Which importance score picks the best cubic operators

Example 1: formamidine with the three bonds at N1 each 40° out of plane, in the valence orbitals of 6-31G

Formamidine (CH₄N₂, SMILES NC=N, with its heavy atoms numbered from the left), with the three bonds at N1 each 40° out of plane. Its nuclei are fixed at these points, in Å:
N1 0.767 0.054 −0.879
C −0.113 −0.391 0.061
N3 −0.605 0.242 1.029
H4 0.131 0.833 −0.929
H5 0.113 −0.343 −1.53
H6 −0.385 −1.436 −0.046
H7 −0.314 1.217 1.088
We keep 18 electrons in 16 localized RHF/6-31G valence orbitals, freeze 6 core electrons and leave out everything beyond the span of the intrinsic atomic orbitals (built on a minimal ANO-RCC basis). Filled in Hartree–Fock: 1 = sp(N1), 2 = σ(N1–C), 3 = σ(N1–H4), 4 = σ(N1–H5), 5 = σ(C–N3), 6 = π(C–N3), 7 = σ(C–H6), 8 = sp(N3), 9 = σ(N3–H7). Empty: 10 = σ*(N1–C), 11 = σ*(N1–H4), 12 = σ*(N1–H5), 13 = σ*(C–N3), 14 = π*(C–N3), 15 = σ*(C–H6), 16 = σ*(N3–H7).

H is the Hamiltonian in these orbitals, defined by its integrals rounded to doubles, and E₀ is its lowest singlet energy, in this finite basis and not the continuum. Energies are in millihartree, measured from the Hartree–Fock energy, rounded to −148.89306 hartree. Hartree–Fock means the solution that our iterations reach, which need not be the lowest. Bounds are proved, rounding errors included, and other numbers are only computed. The bounds are rounded outwards, and the windows between them come from the printed numbers. A solve can stop short of its optimum, usually by under 0.1 millihartree, so two solves of the same program can differ slightly.

A lower bound L comes from a semidefinite program that writes H − L as a sum of squares, plus terms that vanish at this electron number and spin. The P, Q and G conditions supply the squares O†O in which O is a sum of terms a_p a_q (P), of terms a†_p a†_q (Q), or of terms a†_p a_q and a constant (G). The T2′ condition supplies (C + u)†(C + u) + (C + v)(C + v)†, whose three-body parts cancel. Here C is a sum of cubic terms a†_p a_q a_r, and u and v are sums of single annihilators. We use the doublet part of T2′, in which C has spin ½ and is a sum of terms E_pq a_r, where E_pq = a†_p↑ a_q↑ + a†_p↓ a_q↓. The dual program minimizes the energy over one- and two-electron density matrices that give the vanishing terms a zero mean and no allowed square a negative one. No real state need have these relaxed density matrices. A square's mean is a quadratic form in its coefficients, so each condition says that this form's matrix has no negative eigenvalue. To write it, we normal-order the terms with respect to Hartree–Fock, and count distinct products of spin-orbital operators as orthonormal.

An upper bound comes from a trial state, for which we try two or more choices of orbitals and starting point, suggested by a rough solve with T2′, and keep the most promising. Apart from the bound, we compute the state's second-order perturbation correction, from a random sample of its terms if there are too many to sum.

A selected-CI trial state of about 500,000 determinants in localized orbitals gives E₀ ≤ −205.6, and second-order perturbation theory would lower its energy by 0.18. P, Q and G give E₀ ≥ −265.3, so the window between the bounds is 59.7 wide.

The whole T2′ matrix has rows for 16³ = 4096 index triples pqr. It gives E₀ ≥ −207.5, a window of 1.9. We now start from no triples, and add them in batches. In each round every score below proposes the remaining triples that it ranks highest, we solve with each proposal, and we keep the one that gains most. The batches' sizes are drawn at random, first as 2% to 4% of all triples and then as 45% to 90% of those that we have, and rounded to one figure. We stop once we have 97% of the whole matrix's gain, or when the next batch, before rounding, would take us past 70% of its triples. The triples pqr and prq go together, with the larger of their scores. We work out the scores with energies in hartree, and add 10⁻⁷ d_p d_q d_r to break ties. Here d_p is how far the trial state's occupation of p lies from Hartree–Fock's, and Γ_ps,qr = Σ_στ ⟨a†_pσ a†_sτ a_rτ a_qσ⟩ is the two-electron density matrix.
- least change: the least of d_p, d_q and d_r.
- occupied annihilators: how many of q and r are occupied in Hartree–Fock.
- amplitudes: the sum over s of the squared first-order amplitude (pq|sr)/(|f_p − f_q| + |f_s − f_r|), with f the diagonal of the spin-averaged Fock matrix, when q and r are occupied and p and s empty or the reverse.
- relaxed Γ: the sum of Γ_ps,qr² over s in the present relaxed density matrices, for p and s different from q and r.
- trial Γ: the sum of Γ_ps,qr² over s in the trial state, for p and s different from q and r.
- discrepancy: the sum over s of the squared difference between the present relaxed Γ_ps,qr and the trial state's.

In order of the orbitals, d = 0.013, 0.022, 0.027, 0.027, 0.019, 0.068, 0.022, 0.010, 0.023, 0.028, 0.028, 0.027, 0.022, 0.080, 0.023, 0.025.

Before trying a change, we find the lowest and the fifth-lowest eigenvalue of the enlarged T2′ matrix at the present relaxed density matrices, in thousandths. A negative eigenvalue is a violation, and any above −0.05 is shown as 0. For each proposal we also give its two highest triples, and its commonest patterns. A pattern such as e†ff says that p is an empty valence orbital and q and r are filled.

Round 1, with a batch of at most 100 triples.
score | highest triples | patterns | lowest eigenvalue | fifth
least change | (14,14,14) (6,14,14) | e†fe 28%, e†ee 27%, f†fe 18% | −0.5 | 0
occupied annihilators | (14,6,6) (6,6,6) | e†ff 61%, f†ff 39% | 0 | 0
amplitudes | (6,14,14) (14,6,6) | f†ee 51%, e†ff 49% | −2.7 | −0.6
relaxed Γ | (6,14,14) (14,6,6) | f†ee 54%, e†ff 46% | −3.7 | −1.7
trial Γ | (6,14,14) (14,6,6) | f†ee 51%, e†ff 49% | −2.3 | −0.5
discrepancy | (5,14,5) (9,14,9) | f†ff 28%, e†ff 26%, f†fe 18% | −0.7 | 0
Gains (here and below, from the unrounded bounds), largest first: relaxed Γ 1.3, amplitudes 0.69, trial Γ 0.45, discrepancy 0.01, least change 0.00, occupied annihilators 0.00.
The best proposal makes 100 triples and gives E₀ ≥ −264.0, a window of 58.4.

Round 2, with a batch of at most 50 triples.
score | highest triples | patterns | lowest eigenvalue | fifth
least change | (14,14,14) (14,14,6) | e†ee 40%, e†fe 32%, f†fe 12% | −2.4 | −1.0
occupied annihilators | (6,6,6) (14,6,3) | e†ff 52%, f†ff 48% | −3.0 | −1.2
amplitudes | (16,9,6) (14,8,8) | f†ee 50%, e†ff 50% | −3.2 | −1.9
relaxed Γ | (14,4,3) (13,9,5) | f†ee 50%, e†ff 50% | −5.2 | −1.9
trial Γ | (16,9,6) (3,14,11) | f†ee 53%, e†ff 43% | −3.5 | −1.7
discrepancy | (5,14,5) (9,14,9) | f†ff 36%, f†fe 36%, f†ee 12% | −4.7 | −1.0
Gains, largest first: relaxed Γ 3.2, amplitudes 2.6, trial Γ 2.5, occupied annihilators 1.2, discrepancy 1.2, least change 0.56.
The best proposal makes 150 triples and gives E₀ ≥ −260.9, a window of 55.3.

Round 3, with a batch of at most 100 triples.
score | highest triples | patterns | lowest eigenvalue | fifth
least change | (14,14,14) (14,14,6) | e†fe 28%, e†ee 27%, f†fe 20% | −5.0 | −2.1
occupied annihilators | (6,6,6) (14,6,3) | e†ff 53%, f†ff 47% | −3.6 | −1.8
amplitudes | (16,9,6) (7,15,14) | e†ff 54%, f†ee 46% | −5.3 | −2.9
relaxed Γ | (5,15,13) (10,3,1) | f†ee 54%, e†ff 44% | −5.6 | −3.5
trial Γ | (16,9,6) (4,14,12) | e†ff 55%, f†ee 37% | −4.5 | −2.4
discrepancy | (5,14,5) (9,14,9) | f†ff 40%, e†ff 26%, f†fe 20% | −3.9 | −2.5
Gains, largest first: amplitudes 7.2, relaxed Γ 7.1, trial Γ 4.8, discrepancy 2.8, least change 2.2, occupied annihilators 2.1.
The best proposal makes 250 triples and gives E₀ ≥ −253.6, a window of 48.0.

Round 4, with a batch of at most 200 triples.
score | highest triples | patterns | lowest eigenvalue | fifth
least change | (14,14,14) (14,14,6) | e†fe 33%, e†ee 32%, f†fe 18% | −7.1 | −5.1
occupied annihilators | (6,6,6) (14,6,4) | f†ff 56%, e†ff 44% | −5.2 | −2.7
amplitudes | (6,14,12) (11,2,2) | e†ff 56%, f†ee 44% | −6.3 | −5.0
relaxed Γ | (4,14,11) (4,13,10) | f†ee 48%, e†ff 48% | −7.9 | −5.3
trial Γ | (14,13,6) (13,14,5) | e†ff 41%, f†ee 34%, e†fe 13% | −5.6 | −4.0
discrepancy | (5,14,5) (9,14,9) | e†ff 29%, f†ff 26%, f†fe 23% | −7.8 | −5.4
Gains, largest first: amplitudes 11.2, relaxed Γ 11.0, trial Γ 9.7, discrepancy 9.6, least change 6.2, occupied annihilators 2.6.
The best proposal makes 450 triples and gives E₀ ≥ −242.4, a window of 36.8.

Round 5, with a batch of at most 300 triples.
score | highest triples | patterns | lowest eigenvalue | fifth
least change | (14,14,14) (14,14,6) | e†fe 33%, e†ee 25%, f†fe 25% | −9.5 | −7.1
occupied annihilators | (6,6,6) (14,6,4) | f†ff 64%, e†ff 36% | −5.7 | −3.8
amplitudes | (13,4,1) (5,14,10) | e†ff 55%, f†ee 45% | −6.6 | −4.6
relaxed Γ | (7,16,10) (16,7,5) | e†ff 47%, f†ee 46% | −8.2 | −5.4
trial Γ | (14,13,6) (13,14,5) | e†ff 33%, f†ee 28%, e†fe 20% | −6.0 | −4.3
discrepancy | (7,16,10) (10,7,5) | e†ff 32%, f†ff 25%, f†ee 21% | −9.6 | −7.3
Gains, largest first: discrepancy 10.2, trial Γ 9.0, least change 8.4, relaxed Γ 7.4, amplitudes 7.3, occupied annihilators 3.8.
The best proposal makes 749 triples and gives E₀ ≥ −232.2, a window of 26.6.

Round 6, with a batch of at most 500 triples.
score | highest triples | patterns | lowest eigenvalue | fifth
least change | (14,14,14) (14,14,6) | e†fe 34%, e†ee 25%, f†fe 22% | −7.2 | −5.4
occupied annihilators | (6,6,6) (14,6,4) | f†ff 69%, e†ff 31% | −5.7 | −4.1
amplitudes | (5,14,10) (2,14,12) | e†ff 46%, f†ee 33% | −7.8 | −4.8
relaxed Γ | (14,13,6) (2,14,12) | e†ff 41%, f†ee 29%, e†fe 16% | −4.5 | −3.6
trial Γ | (14,13,6) (13,14,5) | e†ff 36%, f†ee 24%, f†fe 20% | −4.2 | −3.6
discrepancy | (2,14,12) (14,5,2) | f†fe 30%, e†ff 27%, f†ee 20% | −8.9 | −7.3
Gains, largest first: discrepancy 11.9, amplitudes 8.0, trial Γ 8.0, relaxed Γ 7.6, least change 7.2, occupied annihilators 5.0.
The best proposal makes 1248 triples and gives E₀ ≥ −220.3, a window of 14.7.

Round 7, with a batch of at most 1000 triples.
score | highest triples | patterns | lowest eigenvalue | fifth
least change | (11,14,14) (14,14,11) | e†fe 39%, f†fe 27%, e†ee 19% | −5.2 | −3.4
occupied annihilators | (11,6,6) (3,6,6) | f†ff 59%, e†fe 18%, f†fe 13% | −4.4 | −2.9
amplitudes | (5,14,10) (14,8,7) | e†fe 30%, f†fe 26%, e†ee 14% | −6.0 | −4.1
relaxed Γ | (14,13,6) (13,14,5) | f†fe 34%, e†fe 34% | −5.1 | −3.8
trial Γ | (14,13,6) (13,14,5) | f†fe 37%, e†fe 37% | −4.5 | −3.2
discrepancy | (7,7,5) (2,5,2) | f†fe 35%, e†fe 24%, f†ff 16% | −5.7 | −3.9
Gains, largest first: discrepancy 9.7, relaxed Γ 8.5, trial Γ 8.1, amplitudes 7.3, least change 7.0, occupied annihilators 5.3.
The best proposal makes 2247 triples and gives E₀ ≥ −210.6, a window of 5.0.

So 55% of the triples gain 54.7 of the possible 57.8, or 95%.

Example 2: the singlet C₂HN (SMILES [CH]C#N), in 6-31G

The definitions and methods carry over from above, with every symbol now referring to this example.

The singlet C₂HN (SMILES [CH]C#N, with its heavy atoms numbered from the left). Its nuclei are fixed at these points, in Å:
C1 0 0 1.193
C2 0 0 −0.078
N 0 0 −1.276
H 0 0 2.244
We keep 14 electrons in 26 localized RHF/6-31G orbitals, and freeze 6 core electrons. Filled in Hartree–Fock: 1 = σ(C1–C2), 2 = πx(C1–C2), 3 = πy(C1–C2–N), 4 = σ(C1–H), 5 = σ(C2–N), 6 = πx(C2–N), 7 = sp(N). Empty: 8 = πy*(C1–C2), 9 = σ*(C1–C2), 10 = πx*(C1–C2–N), 11 = σ*(C1–H), 12 = πy*(C2–N), 13 = σ*(C2–N). Outer (empty, and beyond the valence shells): 14–17 = s, px, py, pz on C1; 18–21 = s, px, py, pz on C2; 22–25 = s, px, py, pz on N; 26 = s on H.

Energies are in millihartree, measured from the Hartree–Fock energy, rounded to −130.53387 hartree.

A selected-CI trial state of about 1 million determinants in natural orbitals gives E₀ ≤ −294.3, and second-order perturbation theory would lower its energy by 3.3. P, Q and G give E₀ ≥ −425.5, so the window between the bounds is 131.2 wide.

The whole T2′ matrix has rows for 26³ = 17576 index triples pqr. It gives E₀ ≥ −307.8, a window of 13.5. We now start from no triples, and add them in batches.
- median change: the median of d_p, d_q and d_r.
- occupied indices: how many of p, q and r are occupied in Hartree–Fock.
- exchange: the exchange integral (pq|qp) times d_r.
- eigenvectors: the squared coefficient of the triple in the ten lowest eigenvectors of the whole T2′ matrix at the present relaxed density matrices, each weighted by the size of its eigenvalue, and averaged over pqr and prq.

In order of the orbitals, d = 0.023, 0.652, 0.094, 0.025, 0.021, 0.439, 0.025, 0.642, 0.019, 0.076, 0.019, 0.435, 0.022, 0.003, 0.006, 0.010, 0.001, 0.003, 0.004, 0.005, 0.002, 0.007, 0.006, 0.009, 0.007, 0.002.

A pattern such as e†ff says that p is an empty valence orbital and q and r are filled, and o is outer.

Round 1, with a batch of at most 700 triples.
score | highest triples | patterns | lowest eigenvalue | fifth
median change | (2,2,2) (2,8,2) | f†fo 15%, f†fe 14%, e†fe 10% | −39.8 | −28.1
occupied indices | (2,2,2) (2,6,2) | f†ff 49%, f†fe 25%, e†ff 12% | −30.1 | −12.5
occupied annihilators | (2,2,2) (8,2,2) | f†ff 36%, o†ff 33%, e†ff 30% | −35.4 | −3.2
exchange | (5,5,2) (5,8,5) | o†fo 17%, o†eo 15%, f†fe 15% | −49.1 | −15.2
amplitudes | (12,3,3) (3,12,12) | f†eo 26%, o†ff 22%, e†ff 20% | −22.8 | −6.6
trial Γ | (6,12,2) (2,8,6) | e†ff 16%, o†ff 15%, f†ee 13% | −45.7 | −26.2
eigenvectors | (3,6,2) (10,12,8) | f†fe 27%, f†ff 21%, e†fe 20% | −60.4 | −53.5
Gains (here and below, from the unrounded bounds), largest first: eigenvectors 36.7, exchange 19.3, trial Γ 18.6, median change 8.9, occupied indices 7.5, amplitudes 5.7, occupied annihilators 5.6.
The best proposal makes 699 triples and gives E₀ ≥ −388.8, a window of 94.5.

Round 2, with a batch of at most 600 triples.
score | highest triples | patterns | lowest eigenvalue | fifth
median change | (2,7,2) (7,2,2) | f†fo 17%, f†fe 12% | −8.4 | −3.0
occupied indices | (2,7,2) (7,2,2) | f†ff 33%, f†fo 22%, f†fe 20% | −7.5 | −3.3
occupied annihilators | (2,7,2) (7,2,2) | o†ff 44%, e†ff 30%, f†ff 26% | −9.9 | −4.5
exchange | (9,9,2) (9,9,8) | o†fo 22%, o†eo 22% | −7.5 | −4.3
amplitudes | (3,13,12) (15,2,2) | f†eo 31%, o†ff 26%, f†oo 19% | −11.7 | −8.2
trial Γ | (3,13,12) (6,13,10) | f†eo 21%, o†ff 21%, e†ff 13% | −12.4 | −7.6
eigenvectors | (7,7,5) (1,5,1) | e†fe 15%, f†fe 13%, f†ff 10% | −15.6 | −7.6
Gains, largest first: trial Γ 21.8, amplitudes 20.7, eigenvectors 19.9, exchange 10.6, occupied annihilators 9.4, occupied indices 7.1, median change 5.0.
The best proposal makes 1298 triples and gives E₀ ≥ −367.1, a window of 72.8.

Round 3, with a batch of at most 1000 triples.
score | highest triples | patterns | lowest eigenvalue | fifth
median change | (2,7,2) (7,2,2) | f†fo 16%, e†fo 12%, o†fe 11% | −6.4 | −4.0
occupied indices | (2,7,2) (7,2,2) | f†fo 33%, f†fe 23%, f†ff 20% | −7.1 | −3.3
occupied annihilators | (2,7,2) (7,2,2) | o†ff 51%, f†ff 20%, e†ff 16% | −6.2 | −3.9
exchange | (9,9,2) (9,9,8) | o†fo 19%, o†eo 17% | −6.9 | −5.3
amplitudes | (2,15,10) (5,12,12) | f†eo 39%, f†oo 27%, o†ff 22% | −9.0 | −5.3
trial Γ | (2,19,13) (12,16,8) | f†eo 25%, f†oo 20%, o†ff 15% | −8.1 | −5.4
eigenvectors | (5,5,5) (7,7,5) | o†fo 12%, e†fe 12%, f†fe 11% | −12.4 | −7.2
Gains, largest first: eigenvectors 25.1, trial Γ 21.5, exchange 19.3, amplitudes 17.4, occupied annihilators 16.0, occupied indices 11.2, median change 9.7.
The best proposal makes 2297 triples and gives E₀ ≥ −341.9, a window of 47.6.

Round 4, with a batch of at most 1000 triples.
score | highest triples | patterns | lowest eigenvalue | fifth
median change | (2,24,2) (2,25,2) | f†fo 19%, e†fo 12%, o†fe 12% | −2.5 | −1.0
occupied indices | (2,4,3) (3,4,2) | f†fo 39%, f†fe 19%, o†ff 18% | −1.8 | −1.1
occupied annihilators | (8,4,2) (8,7,2) | o†ff 51%, e†ff 15%, f†ff 13% | −3.2 | −2.5
exchange | (26,26,2) (26,26,8) | o†fo 19%, o†eo 15%, o†fe 11% | −2.3 | −1.6
amplitudes | (2,15,10) (3,23,12) | f†eo 39%, f†oo 27%, o†ff 22% | −4.9 | −2.6
trial Γ | (2,19,13) (12,16,8) | f†eo 26%, f†oo 20%, o†ff 16% | −4.2 | −2.6
eigenvectors | (6,23,6) (20,13,12) | o†fo 25%, o†eo 13%, e†fo 13% | −3.6 | −2.7
Gains, largest first: trial Γ 17.2, amplitudes 15.2, eigenvectors 12.3, occupied annihilators 11.4, exchange 8.8, occupied indices 5.5, median change 5.2.
The best proposal makes 3297 triples and gives E₀ ≥ −324.8, a window of 30.5.

Round 5, with a batch of at most 2000 triples.
score | highest triples | patterns | lowest eigenvalue | fifth
median change | (2,24,2) (2,25,2) | f†fo 19%, e†fo 13%, o†fe 12% | −1.8 | −1.1
occupied indices | (2,4,3) (3,4,2) | f†fo 55%, o†ff 17%, f†fe 13% | −1.1 | −0.9
occupied annihilators | (8,4,2) (8,7,2) | f†fo 19%, o†ff 17%, e†fo 17% | −2.1 | −1.3
exchange | (26,26,2) (26,26,8) | o†fo 18%, o†eo 17% | −2.2 | −1.7
amplitudes | (3,15,8) (2,15,8) | f†oo 35%, f†eo 26%, o†ff 12% | −1.7 | −1.0
trial Γ | (1,21,13) (3,19,6) | f†eo 17%, f†oo 16%, f†fo 11% | −2.4 | −1.8
eigenvectors | (22,24,12) (22,23,6) | o†fo 30%, o†eo 16%, e†fo 13% | −3.1 | −2.2
Gains, largest first: eigenvectors 10.9, trial Γ 10.1, exchange 8.6, occupied annihilators 6.3, median change 5.4, amplitudes 4.5, occupied indices 4.2.
The best proposal makes 5296 triples and gives E₀ ≥ −313.8, a window of 19.5.

Round 6, with a batch of at most 4000 triples.
score | highest triples | patterns | lowest eigenvalue | fifth
median change | (2,25,2) (25,2,2) | f†fo 23%, o†fe 13%, f†eo 12% | −0.8 | −0.6
occupied indices | (2,4,3) (3,4,2) | f†fo 23%, f†eo 12%, o†fe 12% | −0.8 | −0.6
occupied annihilators | (8,4,2) (8,7,2) | f†fo 23%, o†fo 19%, o†fe 18% | −0.8 | −0.6
exchange | (11,26,2) (26,11,2) | o†eo 15%, o†fo 14%, o†fe 11% | −0.8 | −0.7
amplitudes | (3,15,8) (2,15,8) | f†oo 18%, f†eo 16% | −0.9 | −0.7
trial Γ | (1,21,13) (3,19,6) | f†oo 16%, f†eo 12% | −1.1 | −0.9
eigenvectors | (20,19,2) (24,23,2) | o†fo 22%, o†eo 22%, o†oo 15% | −0.8 | −0.7
Gains, largest first: trial Γ 5.3, amplitudes 4.3, median change 4.2, occupied indices 4.0, exchange 3.9, occupied annihilators 3.7, eigenvectors 3.6.
The best proposal makes 9295 triples and gives E₀ ≥ −308.5, a window of 14.2.

So 53% of the triples gain 117.0 of the possible 117.7, or 99%.